A one-dimensional cluster ABC with contact forces

The real line holds one particle A of mass 2, one particle B of mass 4 and one particle C of mass 1. H = Σpᵢ²/2mᵢ + Σgᵢⱼδ(xᵢ − xⱼ) over three pairs (ħ = 1), where g(AB) = −4, g(AC) = −1 and g(BC) = −1. Is ABC stable, and where is the bottom E of its spectrum?

Decimal bounds, including those on the margin of stability, are rounded outwards (lower ones down, upper ones up). Percentages come from the printed bounds.

A pair of reduced mass μ has the cusp exp(−κ|x|), with κ = −μg: κ(AB) = 4 × 4/3 = 16/3, κ(AC) = 1 × 2/3 = 2/3 and κ(BC) = 1 × 4/5 = 4/5. So AB is bound at −½ × 16/3 × 4 = −32/3, AC is bound at −½ × 2/3 × 1 = −1/3 and BC is bound at −½ × 4/5 × 1 = −2/5.

Hall–Post: the internal kinetic energy is the sum of the pairs' relative ones with weights (mᵢ + mⱼ)/7, and each weight divides that pair's energy. That gives E ≥ −(32/3)/(6/7) − (1/3)/(3/7) − (2/5)/(5/7) = −3101/225 ≥ −13.7823.

Barta: E is at least the least Hψ/ψ of any positive ψ. The product ψ of the three cusps cancels every δ, and decays in each gap at the rate a = Σκ of the pairs spanning it. With vᵢ = −∂ᵢ ln ψ/mᵢ, the three orderings up to reflection have
ordering | a | v | Hψ/ψ = −Σ½mv² | probability
ABC | 6, 22/15 | −3, 17/15, 22/15 | −9 − 578/225 − 242/225 = −569/45 | 23/51
ACB | 6, 92/15 | −3, −2/15, 23/15 | −9 − 2/225 − 1058/225 = −617/45 | 11/102
BAC | 92/15, 22/15 | −23/15, 7/3, 22/15 | −1058/225 − 49/9 − 242/225 = −101/9 | 15/34
The least value, in ACB, proves E ≥ −617/45 ≥ −13.7112. The probabilities go as 1/Πa, and averaging gives E ≤ −9281/765 ≤ −12.1320.

The v need not be a gradient. Squaring ∂ᵢ + mᵢvᵢ proves E ≥ −max Σ½mv² whenever the separation speeds of two neighbours, before and after their exchange, add up to at least −2g: 8 for AB, 2 for AC and 2 for BC. The optimum rounds to this, with v reversed and negated in mirror images.
ordering | v | Σ½mv²
ABC | −2.94, 1.08, 1.54 | 12.1622
ACB | −2.83, −0.1, 1.44 | 12.1611
BAC | −1.6, 2.38, 1.65 | 12.14565
In ABC, for instance, AB has 4.02 + 3.98 = 8 with BAC and BC has 0.46 + 1.54 = 2 with ACB. Hence E ≥ −12.1622.

For an upper bound, let the rate in a gap depend freely on the two groups that it separates: a = 5.9 for A–BC, 6.2 for B–AC and 1.6 for C–AB.
ordering | probability, rounded to sum to 1 | v | Σ½mv² | contacts Σga
ABC | 0.4525 | −2.95, 1.075, 1.6 | 12.29 | −23.6 − 1.6 = −25.2
ACB | 0.1168 | −2.95, −0.3, 1.55 | 13.55 | −5.9 − 6.2 = −12.1
BAC | 0.4307 | −1.55, 2.3, 1.6 | 11.38 | −24.8 − 1.6 = −26.4
The unrounded entries give E ≤ −12.1417, and sums of 3, 8 and 24 such functions give −12.1449, −12.1469 and −12.1474 (0.25 s).

Against E ≤ −12.1474, relative gaps are 13% for Hall–Post, 13% for Barta and 0.064% for the unrounded v, whose bound is −12.1552 (5 ms). Uncertified, the optimum's multipliers (and the trial state) give probability 0.458 (0.456) to ABC, 0.420 (0.427) to BAC and 0.122 (0.117) to ACB, while ⟨δ⟩ is 5.38 (5.38) for AB, 1.39 (1.37) for AC and 1.41 (1.42) for BC.

Thresholds are −32/3 for C + AB, −2/5 for A + BC and −1/3 for B + AC. So ABC is stable, by at least 1.4807 and at most 1.4886, against C + AB.